Ground-state bootstrap of an anharmonic well in a magnetic field

A spinless particle of unit mass and charge moves in ℝ², with ħ = 1, in a uniform field B = 2 across the plane. H = ½(p − A)² + V, with A = ½B(−y, x) and
  V = 0.25(x² − 1)² + (y − x²)².
Bound the ground energy E₀ on both sides.

Bounds, including those on trial energies, are rounded outwards (lower ones down, upper ones up). Widths, growth factors and percentages come from the printed numbers, and keep two significant digits.

Expanded,
  H = 0.5p_x² + 0.5p_y² − xp_y + yp_x + 1.25x⁴ − 2x²y + 1.5y² + 0.25.
Means are averaged over the symmetry x → −x with complex conjugation. The equations of motion are
  i[H, x] = p_x + y
  i[H, y] = p_y − x
  i[H, p_x] = p_y − 5x³ + 4xy
  i[H, p_y] = −p_x + 2x² − 3y
and stationarity gives
  O = x: ⟨p_x⟩ + ⟨y⟩ = 0
  O = p_y: −⟨p_x⟩ + 2⟨x²⟩ − 3⟨y⟩ = 0
  O = xy: ⟨xp_y⟩ + ⟨yp_x⟩ − ⟨x²⟩ + ⟨y²⟩ = 0
  O = xp_x: ⟨p_x²⟩ + ⟨xp_y⟩ + ⟨yp_x⟩ − 5⟨x⁴⟩ + 4⟨x²y⟩ = 0
  O = yp_y: ⟨p_y²⟩ − ⟨xp_y⟩ − ⟨yp_x⟩ + 2⟨x²y⟩ − 3⟨y²⟩ = 0
No operator lowers the ground energy, so ⟨O†[H, O]⟩ ≥ 0:
  O = x − iy: −⟨xp_y⟩ + ⟨yp_x⟩ + ⟨x²⟩ + ⟨y²⟩ + 1 ≥ 0
  O = p_x + ip_y: −⟨p_x²⟩ − ⟨p_y²⟩ + 5⟨x³p_y⟩ + 2⟨x²p_x⟩ − 4⟨xyp_y⟩ − 3⟨yp_x⟩ + 7.5⟨x²⟩ − 2⟨y⟩ + 1.5 ≥ 0
  O = p_x − ip_y: ⟨p_x²⟩ + ⟨p_y²⟩ − 5⟨x³p_y⟩ − 2⟨x²p_x⟩ + 4⟨xyp_y⟩ + 3⟨yp_x⟩ + 7.5⟨x²⟩ − 2⟨y⟩ + 1.5 ≥ 0
  O = p_x − ix: −⟨p_x²⟩ + ⟨xp_y⟩ − ⟨yp_x⟩ − 5⟨x⁴⟩ + 4⟨x²y⟩ + 7.5⟨x²⟩ − 2⟨y⟩ + 0.5 ≥ 0
  O = p_y − iy: −⟨p_y²⟩ + ⟨xp_y⟩ − ⟨yp_x⟩ + 2⟨x²y⟩ − 3⟨y²⟩ + 2 ≥ 0
Products of x and p are Weyl-ordered.

The lowest Landau level and V ≥ 0 give E₀ ≥ 1. With mixed moments, H equals 1.24 + v†Gv, where the positive pivots of G's Gaussian elimination show that it is a sum of squares:
  v = (ip_y, p_x, y, x², ix, 1), G = [0.5, 0.379, 0.838, −0.459, −0.5, 0; 0.379, 0.5, 0.5, 0, −0.476, 0; 0.838, 0.5, 1.5, −1, −0.776, 0; −0.459, 0, −1, 1.25, 0.3, −0.273; −0.5, −0.476, −0.776, 0.3, 0.546, 0; 0, 0, 0, −0.273, 0, 0.324], pivots ≈ 0.50, 0.21, 0.0096, 0.25, 0.0018, 0.026
So E₀ ≥ 1.24.

By themselves, squares O†O with O above weight 2 add nothing, since their leading terms can't cancel. They count in the rows that impose both ⟨O†O⟩ ≥ 0 and ⟨O†[H, O]⟩ ≥ 0. The weights are 1 for x and 2 for y and each momentum. The table has the least and greatest ⟨H⟩ that the constraints allow, for all O up to a weight, from exactly checked semidefinite duals. The width between them is relative to E₀ − min V ≈ 1.70.

constraints | free moments | lower | upper | width | seconds
squares only | 11 | 1.27 | none | — | 0.01
both, weight 2 | 5 | 1.27 | 2.38 | 0.65 | 0.03
both, weight 3 | 11 | 1.6886 | 1.82 | 0.077 | 0.04
both, weight 4 | 19 | 1.69692 | 1.69805 | 6.6×10⁻⁴ | 0.1
both, weight 5 | 34 | 1.6971118 | 1.697134 | 1.3×10⁻⁵ | 0.4
both, weight 6 | 46 | 1.69711763 | 1.69711771 | 4.7×10⁻⁸ | 2

A trial state with 46 oscillator states a mode gives E₀ ≤ 1.69711767. With constraints left out at weight 4, each bound's distance from the opposite end of the best interval, [1.69711763, 1.69711767], grows by the factor in brackets:

restriction | lower | upper
momenta appear in no product | 1.647 (×250) | 2.26 (×600)
no product of two momenta | 1.6954 (×8.7) | 1.708 (×12)
no O above weight 2 mixes variables | 1.672 (×130) | 1.852 (×170)
⟨O†[H, O]⟩ ≥ 0 only to weight 3, stationarity kept | 1.6890 (×41) | 1.82 (×130)
⟨O†O⟩ only to weight 3 | 1.6918 (×27) | 1.7022 (×5.5)

With ⟨H⟩ at most the trial state's energy, the constraints bound other means, beside uncertified values.

mean of | certified at weight 4 | an optimum with squares only
L = xp_y − yp_x | [0.2250, 0.2262] | 1.75
x² + y² | [0.8373, 0.8388] | 2.51
y | [0.3696, 0.3709] | 1.09
x² − y² | [−0.0983, −0.0969] | −0.33
(x² + y²)² | [1.5528, 1.5614] | not fixed

The trial states (x + iy)ᵐ exp(−(x² + y²)/4v) have energies
  m = 0: 0.25/v + 0.25 + 1.5v + 3.75v² ≤ 1.855 at v = 0.27
  m = 1: 0.5/v − 0.75 + 3v + 11.25v² ≤ 2.702 at v = 0.24
At B = 0, weight 4 and a trial state put the ground energy in [1.35823, 1.35841], so the diamagnetic shift is in [0.338707, 0.338888]. Keeping the zero-field state adds B²⟨x² + y²⟩/8 ≈ 0.516, which is 52% above the shift's upper bound. In other fields, at weight 4:

B | E₀ | ⟨xp_y − yp_x⟩
1 | [1.44996, 1.45082] | [0.1280, 0.1292]
3 | [2.04519, 2.04604] | [0.3042, 0.3078]
4 | [2.45215, 2.45271] | [0.3879, 0.3925]